Ground-state conditions on ⟨ZZ⟩ for the mixed-field Ising antiferromagnet on the square-kagome lattice with the diameters of its octagons, J = (1, 1, 1, 1), g = 2.5, h = 3

Spins 1/2 with Pauli matrices X, Y, Z sit on the infinite square-kagome lattice with the diameters of its octagons. Its 2D cell has six sites (A1, A2, B1 to B4), and B3(0,1) is B3 shifted by (0,1) cells. Each cell's 16 bonds form four symmetry classes:
class 1, J₁ = 1: A1–B1, A1–B2, A1–B3(0,1), A1–B4(0,1), A2–B1, A2–B2(−1,0), A2–B3, A2–B4(−1,0) (making a connected net)
class 2, J₂ = 1: B1–B2, B1–B3, B2–B4, B3–B4 (making squares)
class 3, J₃ = 1: A1–A1(1,0), A2–A2(0,1) (diameters, making chains)
class 4, J₄ = 1: B1–B4(−1,1), B2–B3(1,1) (diameters, making dimers)
H = Σ J ZᵢZⱼ − h Σ Xᵢ − g Σ Zᵢ counts each bond once, with g = 2.5 and h = 3. Bound z₂, the mean of ⟨ZZ⟩ over the class-2 bonds, from both sides, for every periodic state that has the least energy per site, e.

Bounds and ranges are rounded outwards (lower ends down, upper ends up). Widths and percentages come from the printed numbers.

Let z₁, z₂, z₃, z₄ be the means of ⟨ZZ⟩ over each class, x(A), x(B) those of ⟨X⟩ over each letter's sites and m(A), m(B) those of ⟨Z⟩ over each letter's sites. Then e = (4/3)z₁ + (2/3)z₂ + (1/3)z₃ + (1/3)z₄ − x(A) − 2x(B) − (5/6)m(A) − (5/3)m(B). A ground state is stationary, ⟨[H, O]⟩ = 0 for any local O. It is also stable, ⟨P†[H, P]⟩ ≥ 0, as no local operator P can lower its energy (Bratteli–Kishimoto–Robinson). Both conditions are linear in the state, so they survive averaging over symmetries.

Call B1 site 0 and its neighbours A1, A2, B2, B3, B4(−1,1) sites 1 to 5. Then
  [H, Z₀]/2i = 3Y₀
  [H, Y₀]/2i = 2.5 X₀ − 3Z₀ − X₀Z₁ − X₀Z₂ − X₀Z₃ − X₀Z₄ − X₀Z₅
For P = aZ₀ + ibY₀, stability reads a²(3x(B)) + 2ab(3) + b²(2.5 m(B) + 3x(B) − 2z₁ − 2z₂ − z₄) ≥ 0 for all real a and b. In particular a = ±b gives 6x(B) + 2.5 m(B) − 2z₁ − 2z₂ − z₄ + 6 ≥ 0 and 6x(B) + 2.5 m(B) − 2z₁ − 2z₂ − z₄ − 6 ≥ 0.
Stationarity of Y₀Z₁, with equivalent strings merged, is
  −x(B) + 2.5 ⟨X₀Z₁⟩ + 3⟨Y₀Y₁⟩ − 3z₁ − ⟨X₀Z₁Z₂⟩ − ⟨X₀Z₁Z₃⟩ − ⟨X₀Z₁Z₄⟩ − ⟨X₀Z₁Z₅⟩ = 0.

Any state bounds e from above. These repeat a unit along the given cell vectors, perhaps with commuting or disjoint gates on top, so that interval arithmetic can evaluate them on the infinite lattice.
optimized unit | repeated by | e ≤
twelve unentangled spins | (1,1) (1,−1) | −3.3782
six spins with 16 commuting gates exp(−iθSᶻSᶻ), one a bond, in local axes | (1,0) (0,1) | −3.5245
one 12-site cluster | (1,1) (1,−1) | −3.4796
one 12-site cluster joined by three 4-site gates | (1,1) (1,−1) | −3.5218

The matrix ⟨P†Q⟩ over any list of operators is positive semidefinite in every state. A ground state averaged over symmetries keeps its energy, so entries can be equated under translations and 8 point operations, and many vanish or coincide by spin symmetries and time reversal. Optimizing over the remaining entries, or moments, is a semidefinite program, whose dual certificate is verified in interval arithmetic. Lists are centred on A1 and B1, with 1 included, and reach is the sum of an operator's sites' distances from the centre, in bonds. This positivity uses X, Y, Z to reach 1 (21+18); H's own bond strings to reach 2 (8+7); other Pauli strings on bonds to reach 2 (64+56). Stability uses X, Y, Z to reach 1 (21+18); bond strings to reach 1 (54+45). The equations come from those short products O of two listed operators whose commutator needs no new moment. Each row minimizes and maximizes z₂, and also e where no trial energy is assumed.
row | constraints | moments | equations | z₂ | width, of the possible 2 | e | seconds for z₂
1 | positivity, and e at most the unentangled state's | 508 | 0 | −0.526 to 0.414 | 47% | ≥ −3.5892 | 0.6
2 | positivity, and e at most the best trial state's | 508 | 0 | −0.308 to 0.227 | 27% | ≥ −3.5892 | 0.6
3 | positivity and stationarity, with no trial state | 508 | 20 | −0.829 to 0.854 | 84% | −3.5885 to 5.7379 | 0.5
4 | row 3, and stability for P on one site | 508 | 20 | −0.237 to 0.151 | 19% | −3.5885 to −3.3749 | 0.6
5 | row 3, and stability for sums of one-site operators | 631 | 46 | −0.134 to 0.078 | 11% | −3.5746 to −3.4815 | 1
6 | row 5, with bond strings in those sums | 1279 | 151 | −0.093 to 0.050 | 7.2% | −3.5688 to −3.5199 | 4
7 | row 6 without stationarity | 1279 | 0 | −0.128 to 0.079 | 10% | −3.5725 to −3.5138 | 3
8 | row 6, and e at most the best trial state's | 1279 | 151 | −0.093 to 0.050 | 7.2% | ≥ −3.5688 | 4
9 | row 8 with longer lists | 3498 | 195 | −0.054 to 0.004 | 2.9% | ≥ −3.5484 | 47

Row 9 takes X, Y, Z to reach 2 (75+63); H's own bond strings to reach 5 (88+77) for positivity. The trial energy alone (row 2) leaves a window of 0.535, stability and stationarity alone (row 6) leave 0.143, and together (row 8) they leave 0.143. With no wavefunction at all, the conditions prove e ≤ −3.5199, which beats the unentangled state but not the best one.

The rows' certificates aren't printed. Row 9 gives the best lower bound on e, and a trial state the best upper one. So −3.5484 ≤ e ≤ −3.5245, which is 0.1463 to 0.1702 below the unentangled state's −3.3782.
The result is −0.054 ≤ z₂ ≤ 0.004, from row 9. The unentangled state has 0.107, which is ruled out, and the best trial state has −0.003. Row 8 also bounds other symmetry-averaged means:
mean | proved range
z₁ | −0.142 to −0.025
z₃ | −0.300 to −0.050
z₄ | −0.122 to 0.016
ZZ on A1–B3 (2 steps apart) | −0.083 to 0.260
ZZ on A1–A2 (2 steps apart) | −0.100 to 0.335

At other fields, row 6 needs no trial state to give:
h | z₂ | e | width of e's range, relative to its lower end
1 | −0.732 to 0.360 | −2.0788 to −1.7033 | 18%
2 | −0.260 to 0.162 | −2.7303 to −2.6030 | 4.7%
4 | −0.049 to 0.010 | −4.4789 to −4.4558 | 0.52%
5 | −0.034 to −0.003 | −5.4185 to −5.4057 | 0.24%
7 | −0.024 to −0.011 | −7.3382 to −7.3329 | 0.072%